Moment hierarchy for the spin-1/2 Heisenberg model on a modulated square-octagon lattice, J = (1, 0.2, 0.3, 0.5)

Spins 1/2 sit on an infinite square-octagon lattice with a periodic pattern of couplings. Its 2D cell has four sites (A1, A2, B1, B2), and B1(0,−1) is B1 shifted by (0,−1) cells. Each cell's six bonds form four symmetry classes:
class 1, J₁ = 1: A1–A2 (making dimers)
class 2, J₂ = 0.2: A1–B2, A2–B1 (making dimers)
class 3, J₃ = 0.3: B1–B2 (making dimers)
class 4, J₄ = 0.5: A1–B1(0,−1), A2–B2(−1,0) (making dimers)
H = Σ J Sᵢ·Sⱼ counts each bond once, with ħ = 1. Bound the ground-state energy per site, e.

Bounds and proved ranges are rounded outwards (lower ends down, upper ends up). Gaps and percentages come from the printed numbers.

Let c₁, c₂, c₃, c₄ be the means of ⟨S·S⟩ over each class. Then e = 0.25 c₁ + 0.1 c₂ + 0.075 c₃ + 0.25 c₄. Squares give a first bound. Their four-spin terms cancel by S×S = iS, and an unbonded pair is given its extreme S·S.
Let S be A1's spin, and L₁ the spin of A2, L₂ the spin of B2 and L₄ the spin of B1(0,−1). For U = −1.81 S − 0.5 L₁ − 0.12 L₂ − 0.34 L₄ + iS×(L₁ + 0.24 L₂ + 0.69 L₄) and V = 0.9 + S·(L₁ + 0.24 L₂ + 0.69 L₄),
  0 ≤ U†·U + V² = 3.267075 + 5.23 S·L₁ + 1.62 S·L₂ + 4.0253 S·L₄ + L₁² + 0.48 L₁·L₂ + 1.375 L₁·L₄ + 0.0576 L₂² + 0.33 L₂·L₄ + 0.472675 L₄².
On average S·L₁ = c₁, S·L₂ = c₂, S·L₄ = c₄, L₁² = 0.75, L₁·L₂ ≤ 0.25, L₁·L₄ ≤ 0.25, L₂² = 0.75, L₂·L₄ ≤ 0.25 and L₄² = 0.75, so 5.23 c₁ + 1.62 c₂ + 4.0253 c₄ ≥ −158753/32000.
Let S be B1's spin, and L₂ the spin of A2, L₃ the spin of B2 and L₄ the spin of A1(0,1). For U = −1.81 S − 0.12 L₂ − 0.5 L₃ − 0.34 L₄ + iS×(0.24 L₂ + L₃ + 0.69 L₄) and V = 0.9 + S·(0.24 L₂ + L₃ + 0.69 L₄),
  0 ≤ U†·U + V² = 3.267075 + 1.62 S·L₂ + 5.23 S·L₃ + 4.0253 S·L₄ + 0.0576 L₂² + 0.48 L₂·L₃ + 0.33 L₂·L₄ + L₃² + 1.375 L₃·L₄ + 0.472675 L₄².
On average S·L₂ = c₂, S·L₃ = c₃, S·L₄ = c₄, L₂² = 0.75, L₂·L₃ ≤ 0.25, L₂·L₄ ≤ 0.25, L₃² = 0.75, L₃·L₄ ≤ 0.25 and L₄² = 0.75, so 1.62 c₂ + 5.23 c₃ + 4.0253 c₄ ≥ −158753/32000.
Multiplying by 0.0478 and 0.01431 and adding gives e ≥ −0.30813 + R, with the remainder R = 0.000006 c₁ − 0.00062 c₂ + 0.00016 c₃ − 0.00002 c₄ (rounded away from zero). Since c₁ ≥ −3/4, c₂ ≤ 1/4, c₃ ≥ −3/4 and c₄ ≤ 1/4, R ≥ −0.00029. So e ≥ −0.3085.

Any state bounds e from above. These repeat a unit along the given cell vectors, perhaps with commuting or disjoint gates on top, so that interval arithmetic can evaluate them on the infinite lattice.
optimized unit | repeated by | e ≤
eight unentangled spins | (1,1) (1,−1) | −0.1687
eight spins with 12 commuting gates exp(−iθSᶻSᶻ), one a bond, in local axes | (1,1) (1,−1) | −0.2610
one 16-site cluster | (2,−2) (1,1) | −0.2658
one 16-site cluster joined by three 4-site gates | (2,−2) (1,1) | −0.2725

The matrix ⟨P†Q⟩ over any list of operators is positive semidefinite in every state. A ground state averaged over symmetries keeps its energy, so entries can be equated under translations and 2 point operations, and many vanish or coincide by spin symmetries and time reversal. Optimizing over the remaining entries, or moments, is a semidefinite program, whose dual certificate is verified in interval arithmetic. Lists are centred on A1 and B1, with 1 included, and reach is the sum of an operator's sites' distances from the centre, in bonds. For example, with A1, A2, B2 as sites 0 to 2, the matrix's real part, summed over components, includes
P \ Q | S₀ | S₁ | S₂ | iS₀×S₁ | iS₀×S₂
S₀ | 3/4 | c₁ | c₂ | −c₁ | −c₂
S₁ | c₁ | 3/4 | ⟨S₁·S₂⟩ | c₁ | 0
S₂ | c₂ | ⟨S₁·S₂⟩ | 3/4 | 0 | c₂
iS₀×S₁ | −c₁ | c₁ | 0 | 3/8 − (1/2)c₁ | (1/2)⟨S₁·S₂⟩
iS₀×S₂ | −c₂ | 0 | c₂ | (1/2)⟨S₁·S₂⟩ | 3/8 − (1/2)c₂

rung | operators added (how many at each centre) | moments | e ≥ | relative gap to −0.2725 | uncertified c₁, c₂, c₃, c₄ | seconds
1 | Sᵢ to reach 1 (4+4) | 9 | −0.5063 | 86% | −0.75, −0.75, −0.75, −0.75 | <0.1
2 | Sᵢ to reach 4 (28+28) | 100 | −0.5063 | 86% | −0.75, −0.75, −0.75, −0.75 | <0.1
3 | Sᵢ·Sⱼ on bonds to reach 7 (33+33) | 270 | −0.3586 | 32% | −0.56, −0.39, −0.56, −0.54 | <0.1
4 | Sᵢ×Sⱼ on bonds to reach 5 (18+18) | 441 | −0.2887 | 5.9% | −0.55, −0.22, −0.46, −0.38 | 0.1
5 | rank-2 SᵢSⱼ on bonds to reach 5 (18+18) | 441 | −0.2887 | 5.9% | −0.55, −0.22, −0.46, −0.38 | 0.2
6 | products of spins two steps apart to reach 2 (24+24) | 893 | −0.2862 | 5.0% | −0.56, −0.21, −0.49, −0.36 | 0.6
7 | three-spin products to reach 4 (40+40) | 1397 | −0.2836 | 4.1% | −0.57, −0.19, −0.49, −0.34 | 2
8 | Sᵢ to reach 6 (57+57); Sᵢ·Sⱼ on bonds to reach 9 (51+51); Sᵢ×Sⱼ on bonds to reach 9 (51+51); rank-2 SᵢSⱼ on bonds to reach 9 (51+51); products of spins two steps apart to reach 4 (60+60); three-spin products to reach 5 (52+52) | 4280 | −0.2815 | 3.3% | −0.58, −0.19, −0.48, −0.33 | 31
Rank 2 is the symmetric traceless part of the tensor product, and pairs two steps apart get all three products. Three-spin products live on connected triples, as Sᵢ(Sⱼ·Sₖ) and Sᵢ·(Sⱼ×Sₖ). The levels of a two-arm star require c₁ + c₄ ≥ −1, but rungs 1, 2 and 3 have −1.50, −1.50 and −1.10. Rung 4 has −0.93.

Starting from rung 7's −0.2836, each group of operators is either dropped or extended by one shell, and the extensions' gains were used to choose rung 8:
operators | e ≥ if dropped | next reach (how many) | moments | e ≥ if extended
Sᵢ | −0.2851 | 5 (41+41) | 1725 | −0.2833
Sᵢ·Sⱼ on bonds | −0.2838 | 9 (51+51) | 1598 | −0.2833
Sᵢ×Sⱼ on bonds | −0.2852 | 7 (33+33) | 1747 | −0.2825
rank-2 SᵢSⱼ on bonds | −0.2836 | 7 (33+33) | 1747 | −0.2836
products of spins two steps apart | −0.2840 | 4 (60+60) | 2014 | −0.2832
three-spin products | −0.2862 | 5 (52+52) | 1842 | −0.2834
Dropping three-spin products costs most, 0.0026 or 23% of that rung's gap. Of the extensions that were run, that of Sᵢ×Sⱼ on bonds gains most, 0.0011 or 9.9% of that rung's gap. Adding Sᵢ·Sⱼ on bonds gained 0.1477 at first, but only 0.0002 of that is lost by dropping them now.

Rung 8 raises the −0.3085 worked out above to −0.2815, with a separate certificate that isn't printed. So −0.2815 ≤ e ≤ −0.2725, which is 0.1038 to 0.1128 below the unentangled state's −0.1687. Quantum Monte Carlo on 1024 sites at temperature 1/40 gives an uncertified −0.2754 ± 0.0001, 68% of the way from the lower bound to the upper. Minimizing and maximizing a mean under rung 7 and e ≤ −0.2725 bounds it too.
symmetry-averaged mean | rung 8, uncertified | best trial state | proved range
c₁ | −0.575 | −0.592 | −0.703 to −0.396
c₂ | −0.186 | −0.163 | −0.350 to −0.005
c₃ | −0.483 | −0.461 | not run
c₄ | −0.331 | −0.294 | −0.525 to −0.133
S·S on A1–B1 (2 steps) | 0.152 | not run | −0.005 to 0.231
S·S on A1–A2(1,0) (2 steps) | 0.093 | not run | −0.059 to 0.199
S·S on A1–A1(1,0) (3 steps) | −0.087 | not run | −0.254 to 0.087
S·S on A1–A1(0,1) (3 steps) | −0.087 | not run | not run
S·S on A1–B1(1,−1) (4 steps) | 0.122 | not run | not run

At other values of the spin S, rung 7 and a state with commuting gates, its repeating unit and angles chosen afresh for each row, give these bounds, beside the rung's uncertified means, all divided by S²:
S | e/S² ≥ | e/S² ≤ | relative gap | c₁ | c₂ | c₃ | c₄ | S·S on A1–B1
1 | −0.8914 | −0.8309 | 7.3% | −1.54 | −0.87 | −1.36 | −1.26 | 0.77
3/2 | −0.8137 | −0.7749 | 5.0% | −1.35 | −0.93 | −1.21 | −1.18 | 0.85
2 | −0.7768 | −0.7485 | 3.8% | −1.25 | −0.95 | −1.15 | −1.13 | 0.89
5/2 | −0.7553 | −0.7331 | 3.0% | −1.20 | −0.96 | −1.11 | −1.10 | 0.91
3 | −0.7413 | −0.7230 | 2.5% | −1.16 | −0.97 | −1.09 | −1.09 | 0.93